Vibrational levels v = 0 to 6 of ²⁴Mg¹¹³In

The ²Π state of ²⁴Mg¹¹³In, not rotating and with electron spin ignored, is modelled in cm⁻¹ on the whole line by

H = −1.917 d²/dx² + V, V = 2452y² + 120y³ − 180y⁴ − 150y⁵ + 50y⁶, y = 1 − e⁻ˣ < 1.

Here x = 1.5(r − 3.033) for a bond length r in Å, and the reduced mass 19.782 u gives the kinetic coefficient K = 1.917. V was fitted to CCSD(T)/def2-TZVPP energies from 2.71 to 3.79 Å (rms error 0.4 cm⁻¹ about its unrounded minimum) and made to keep a single well outside that range; the rounded numbers define H.

Enclose the eigenvalues E₀ < … < E₆. Could a single Morse curve have these 7 levels? All claims are about this model, not about experiment.

Bounds, including derived ones and any figure marked "at least", are rounded outwards (lower ones down, upper ones up). Unless stated otherwise, widths and differences come from the printed numbers.

A lower bound on E₆ from a trial function needs one on E₇ first. The Morse curve M = 2290y² lies under V, since V − M ≈ 162y² + 120y³ − 180y⁴ − 150y⁵ + 50y⁶ is never negative for y ≤ 1 (Sturm's theorem). Its levels, 132.5131(v + ½) − 1.917(v + ½)², are lower bounds by the min–max principle: E₀ ≥ 65.7, E₁ ≥ 194.4, E₂ ≥ 319.3, E₃ ≥ 440.3, E₄ ≥ 557.4, E₅ ≥ 670.8, E₆ ≥ 780.3 and E₇ ≥ 886.0.

As trial functions take φ_v = exp(−(35.03 − v)x − 35.4e⁻ˣ) L_v^(70.06 − 2v)(70.8e⁻ˣ), with L a Laguerre polynomial. They are the eigenfunctions of a Morse curve close to 2402.3(y + 0.00367)², and their mean energies ε and variances σ² are rational. Kato's inequalities, ε − σ²/(β − ε) ≤ E_v ≤ ε + σ²/(ε − α) for E_(v−1) ≤ α < ε < β ≤ E_(v+1), pass each level's best bound so far to its neighbour. Going down, the first step is 806.0839 − 7.191/(886.0 − 806.0839) for E₆. Going up from E₀ ≤ 68.019, the first step is 201.1316 + 5.235/133.1126 for E₁.

v | ε | σ² | lower | upper
0 | 68.0190 | 2.965 | 67.996 | 68.019
1 | 201.1316 | 5.235 | 201.091 | 201.171
2 | 330.2342 | 5.145 | 330.193 | 330.275
3 | 455.3017 | 4.754 | 455.262 | 455.340
4 | 576.3118 | 4.831 | 576.270 | 576.352
5 | 693.2449 | 5.591 | 693.195 | 693.293
6 | 806.0839 | 7.191 | 805.993 | 806.148

Lehmann's method uses all functions at once: if (H − λ)(H − 886.0) is negative on a j-dimensional space, at least j levels lie between λ and 886.0, and as at most 7 lie below that, E_(7−j) > λ. Take exp(−(29.03 + k)x − 35.4e⁻ˣ) for k = 0, …, N − 1, which span φ₀ to φ₆ at N = 7. With Ritz values from above, the widths for some of the levels, in parts per million of the fundamental (133.1 cm⁻¹), are as follows. The first row is the table above, and the others are taken before rounding. Only the first row's time includes optimizing the exponents.

functions | E₀ | E₁ | E₃ | E₄ | E₅ | E₆ | time
one each | 170 | 600 | 590 | 620 | 740 | 1200 | 700 ms
N = 7 | 0.018 | 0.72 | 31 | 69 | 160 | 570 | 8 ms
N = 11 | <0.001 | <0.001 | <0.001 | 0.013 | 0.59 | 91 | 10 ms
N = 15 | <0.001 | <0.001 | <0.001 | <0.001 | <0.001 | 0.11 | 20 ms

Combining the same 7 functions divides the width by 9400 for E₀, and by 2.1 for E₆. For v = 2 and 3, ε is provably below E_v (by up to 0.0024), so the mean alone would have been a false upper bound. The best of these enclosures for ²⁴Mg¹¹³In, rounded outwards, are:

v | E_v | E_v − 2E_(v−1) + E_(v−2)
0 | [68.00072, 68.00073] | –
1 | [201.12919, 201.12920] | –
2 | [330.23663, 330.23664] | [−4.02105, −4.02101]
3 | [455.30366, 455.30367] | [−4.04043, −4.04039]
4 | [576.31116, 576.31117] | [−4.05955, −4.05951]
5 | [693.24055, 693.24056] | [−4.07813, −4.07809]
6 | [806.07415, 806.07418] | [−4.09581, −4.09575]

A Morse spectrum has equal second differences, so these levels are not one. Extrapolating it from the lowest three gives 15E₂ − 24E₁ + 10E₀ for v = 6. That lies in [806.45585, 806.45634], and is too high by at least 0.38 cm⁻¹.

Gaps and ratios use the printed bounds unless stated. Intermediate decimals and uncertified values are each rounded from full precision.